Lehmann's bounds on two ¹A₁ levels of He₂H₂⁴⁺ (triangle with a long tail, R = 1.5 bohr)

Two electrons move in the continuum around fixed nuclei: H(1), H(2) and He(1) form an equilateral triangle of side R, and He(2) is a distance 2R beyond He(1), on the line from the triangle's centre, where R = 1.5. In atomic units Ĥ = h₁ + h₂ + 1/r₁₂, with h = −∇²/2 − 1/r_H(1) − 1/r_H(2) − 2/r_He(1) − 2/r_He(2). Energies omit the nuclear repulsion, 1/1.5 + 2·2/1.5 + 4/3 + 2·2/4.364 ≈ 5.583. The point group is C2v, with H(1) at (0, 0.75, −1.87), H(2) at (0, −0.75, −1.87), He(1) at (0, 0, −0.57) and He(2) at (0, 0, 2.43). In the sector ¹A₁ (totally symmetric), the levels are E₀ ≤ E₁ ≤ …, with each multiplet counted once. Enclose the lowest few together.

Energy bounds are rounded outwards (lower ones and ρ down, upper ones up), and certified gaps are rounded up. The height above E₀ and its percentage come from the printed bounds.

The states of h below −0.818 are counted by the eigenvalues above 1 of its Birman–Schwinger kernel. Expanding that in 2024 Sturmians, with a bound on the rest, shows that eigenvalue number 30 is at most 0.988, so there are only 29: 13×a₁ + 7×b₂ + 6×b₁ + 3×a₂. Gaussian orbitals |i⟩ approximate those, and 6×a₁ + 2×b₂ + 3×b₁ + a₂ more allow for correlation. Bounds on their residuals prove h ≥ Σ eᵢ|i⟩⟨i| − 0.818(1 − P), where P projects on all 41. These are the main ones used below, with their radius about the centre of charge, their mean inverse distance from each kind of centre (which shows where they sit) and their e:

orbital | √⟨r²⟩ | ⟨1/r_H(1)⟩ | ⟨1/r_He(1)⟩ | ⟨1/r_He(2)⟩ | e
1a₁ | 1.14 | 0.74 | 1.95 | 0.32 | −4.052
2a₁ | 2.49 | 0.24 | 0.35 | 1.97 | −3.153
3a₁ | 2.06 | 0.98 | 0.89 | 0.30 | −2.646
4a₁ | 2.1 | 0.41 | 0.72 | 0.54 | −1.928
5a₁ | 2.7 | 0.44 | 0.47 | 0.38 | −1.483

Without repulsion a configuration has its bare energy, the sum of its e. A state with an electron outside P is only known to lie above −4.052 − 0.818 = −4.870, a ceiling on every bound from these orbitals. Bazley's projection restores part of the repulsion: by Cauchy–Schwarz, 1/r₁₂ is at least the operator that is (Q r₁₂ Q)⁻¹ on a set Q of configurations and 0 elsewhere, so that replacement lowers every level.

Alone in Q, a configuration is lifted by 1/⟨r₁₂⟩, which is less than its true ⟨1/r₁₂⟩, while the others stay at their bare energies. The lowest few are:

sector | configuration | bare | ⟨r₁₂⟩ | bare + 1/⟨r₁₂⟩ | ⟨1/r₁₂⟩
¹A₁ | (1a₁)² | −4.052 − 4.052 = −8.104 | 1.103 | −7.20 | 1.23
¹A₁ | 1a₁ 2a₁ | −4.052 − 3.153 = −7.205 | 3.197 | −6.89 | 0.338
¹A₁ | 1a₁ 3a₁ | −4.052 − 2.646 = −6.698 | 1.530 | −6.04 | 0.901
¹A₁ | (2a₁)² | −3.153 − 3.153 = −6.306 | 1.151 | −5.44 | 1.22
¹A₁ | 1a₁ 4a₁ | −4.052 − 1.928 = −5.980 | 2.251 | −5.54 | 0.645
¹A₁ | 2a₁ 3a₁ | −3.153 − 2.646 = −5.799 | 3.944 | −5.55 | 0.310
¹A₁ | 1a₁ 5a₁ | −4.052 − 1.483 = −5.535 | 2.663 | −5.16 | 0.469

That projection supplies a ρ ≤ Eₙ. Take the lowest n Ritz functions ψ of K correlated Gaussians, with upper bounds λ and residuals r = (Ĥ − λ)ψ. If their matrix of (Ĥ − x)(Ĥ − ρ) has k negative eigenvalues, then at least k levels lie between x and ρ, so Eₙ₋ₖ > x. That is Lehmann's bound. Even with half its kinetic energy, h is certified to stay above −7. So with T the electrons' kinetic energy and any s > 0, Ĥ + c ≥ (T + s)/2 for c = 14 + s/2. Dividing the product by Ĥ + c gives a weighted bound, in which (ρ + c)μ takes the place of ‖r‖² when x is near λ, for a certified μ ≥ 2⟨r|(T + s)⁻¹|r⟩. For comparison, "one by one" estimates the gap from applying that to single functions from the top down, each taking as its ρ the better of the result for the level above and Bazley's bound on it.

¹A₁ has 19·20/2 (a₁⊗a₁) + 9·10/2 (b₂⊗b₂) + 9·10/2 (b₁⊗b₁) + 4·5/2 (a₂⊗a₂) = 290 configurations. With Q made from the lowest orbitals:

orbitals | size of Q | E₀ ≥ | E₁ ≥ | E₂ ≥
1 | 1 | −7.205 | −7.198 | −6.698
2 | 3 | −7.198 | −6.889 | −6.698
3 | 6 | −7.178 | −6.885 | −6.005
4 | 7 | −7.174 | −6.885 | −6.002
6 | 12 | −7.147 | −6.880 | −6.002
9 | 21 | −7.146 | −6.877 | −5.996
13 | 38 | −7.144 | −6.877 | −5.984
29 | 146 | −7.131 | −6.875 | −5.966
35 | 207 | −7.114 | −6.873 | −5.935
41 | 290 | −7.083 | −6.871 | −5.920

Take n = 2, ρ = −5.92, s = 5 and c = 16.5. In brackets is each Ritz value's gap to its weighted lower bound, with both rounded outwards:

K | λ₀ | λ₁ | seconds
8 | −6.928 (1.046) | −6.778 (1.048) | 0.2
16 | −6.989 (0.363) | −6.820 (0.458) | 0.4
32 | −7.002 (0.067) | −6.841 (0.077) | 0.9
64 | −7.0059 (0.0100) | −6.843 (0.016) | 3.6
128 | −7.0063 (0.0012) | −6.8443 (0.0014) | 12
256 | −7.00641 (0.00012) | −6.84436 (0.00016) | 43

At K = 256, the certified gaps compare with the estimates from the matrix's diagonal alone:

level | ‖r‖²/(ρ − λ) | unweighted gap | μ(ρ + c)/(ρ − λ) | weighted gap | one by one
E₀ | 0.141/1.08641 ≈ 0.13 | 0.14 | 1.12×10⁻⁵·10.58/1.08641 ≈ 0.00011 | 0.00012 | 0.00067
E₁ | 0.199/0.92436 ≈ 0.22 | 0.22 | 1.29×10⁻⁵·10.58/0.92436 ≈ 0.00015 | 0.00016 | 0.00015

level | leading configurations (uncertified) | best enclosure | height above E₀
E₀ | (1a₁)² 87%, 1a₁ 2a₁ 6% | [−7.00653, −7.00641] | —
E₁ | 1a₁ 2a₁ 92%, (1a₁)² 6% | [−6.84452, −6.84436] | [0.16189, 0.16217] (±0.086%)